Three proposed lower bounds for three attracting masses, 1, 1 and 3

In the 3D continuum (ħ = 1), three particles with masses 1, 1 and 3 have
H = p₁²/2 + p₂²/2 + p₃²/6 − 3/r₁₂ − 2/r₁₃ − 5/r₂₃.
E is the bottom of the spectrum at zero total momentum, with no exchange symmetry imposed.
Test these claims.
(a) The local energy of exp(−3r₁₂/4 − 3r₁₃/4 − 15r₂₃/8) is at least its value for a large triangle, where the 1/r terms vanish and no cosine exceeds 1: E ≥ (−9/4 − 3/2 − 75/8 − 9/4 − 45/8 − 15/8)/4.
(b) Give the pairs 2/5, 4/5 and 4/5 of their own relative kinetic energy, which divides their ground states by those numbers: E ≥ −(9/4)/(2/5) − (3/2)/(4/5) − (75/8)/(4/5).
(c) With reduced masses 1/2, 3/4 and 3/4, no pair can lie below its own ground state, so E ≥ −9/4 − 3/2 − 75/8.

Final and intermediate bounds are rounded outwards (lower ones down, upper ones up), with their coefficients rounded in the safe direction. Gaps come from the printed bounds.

1. A trial state. Any state's mean energy bounds E from above. Put r₁₂ = x + y, r₁₃ = x + z, r₂₃ = y + z, with volume r₁₂r₁₃r₂₃ dx dy dz. For the weight exp(−αx − βy − γz), let Π = αβγ. In units of 1/Π³, the overlap (the integral of 1) is 2(α + β + γ)(αβ + αγ + βγ) − 4Π, and the integral of 1/r₁₂ is 2α²β² + (α + β + γ)Π. By parts, ψ = e^(−F) has ⟨p²⟩ = ⟨∇²F⟩/2. Take ψ = exp(−r₁₂ − 3r₁₃/2 − 3r₂₃).
ψ² has (α, β, γ) = (5, 8, 9), Π = 360 and overlap 2·22·157 − 4·360 = 5468. 1/r₁₂ gives 2·40² + 7920 = 11120, 1/r₁₃ gives 2·45² + 7920 = 11970 and 1/r₂₃ gives 2·72² + 7920 = 18288.
Then p₁² gives 11120 + (3/2)·11970 = 29075, p₂² gives 11120 + 3·18288 = 65984 and p₃² gives (3/2)·11970 + 3·18288 = 72819. The kinetic energy is (1/2)·29075 + (1/2)·65984 + (1/6)·72819 = 59666 and the net attraction is 3·11120 + 2·11970 + 5·18288 = 148740.
Multiplying the exponents by λ gives ⟨H⟩ ≤ 10.912λ² − 27.201λ. At λ ≈ 1.246, E ≤ −27.201²/(4·10.912) ≤ −16.95.

2. A bound that holds. Each of these momenta is conjugate to its pair's separation, and is squared using p₁ + p₂ + p₃ = 0:
k₁₂ = 0.7p₁ − 0.3p₂, k₁₂² = 0.7p₁² + 0.3p₂² − 0.21p₃²
k₁₃ = 0.8p₁ − p₃/5, k₁₃² = 0.8p₁² − 0.16p₂² + p₃²/5
k₂₃ = 2p₂/3 − p₃/3, k₂₃² = −2p₁²/9 + 2p₂²/3 + p₃²/3
The kinetic energy is at least 0.506k₁₂² + 0.35k₁₃² + 0.606k₂₃², term by term:
p₁²: 0.7·0.506 + 0.8·0.35 − (2/9)·0.606 ≤ 1/2
p₂²: 0.3·0.506 − 0.16·0.35 + (2/3)·0.606 ≤ 1/2
p₃²: −0.21·0.506 + 0.2·0.35 + (1/3)·0.606 ≤ 1/6
As ak² − g/r ≥ −g²/(4a), E ≥ −(9/0.506 + 4/0.35 + 25/0.606)/4 ≥ −17.62.

3. The claims.
(a) comes to −5.72 (rounded down), and is false: the trial state lies at least 11.23 below it. Those exponents are half the cusp values, so −3/(2r₁₂) − 1/r₁₃ − 5/(2r₂₃) is left over and the local energy has no lower bound.
(b) comes to −19.22 (rounded down), and is sound. At zero total momentum the pairs' kinetic energies add up to the total with the weights (mᵢ + mⱼ)/5, which are 2/5, 4/5 and 4/5.
(c) comes to −13.13 (rounded down), and is false: the trial state lies at least 3.82 below it. At zero total momentum the pairs' kinetic energies add up to the total only with the weights (mᵢ + mⱼ)/5, which are 2/5, 4/5 and 4/5.

Result: −17.62 ≤ E ≤ −16.95. Relative to the trial state's total binding, 16.95, the gaps are 4.0% (shared kinetic energy) and 13.4% (claim (b)).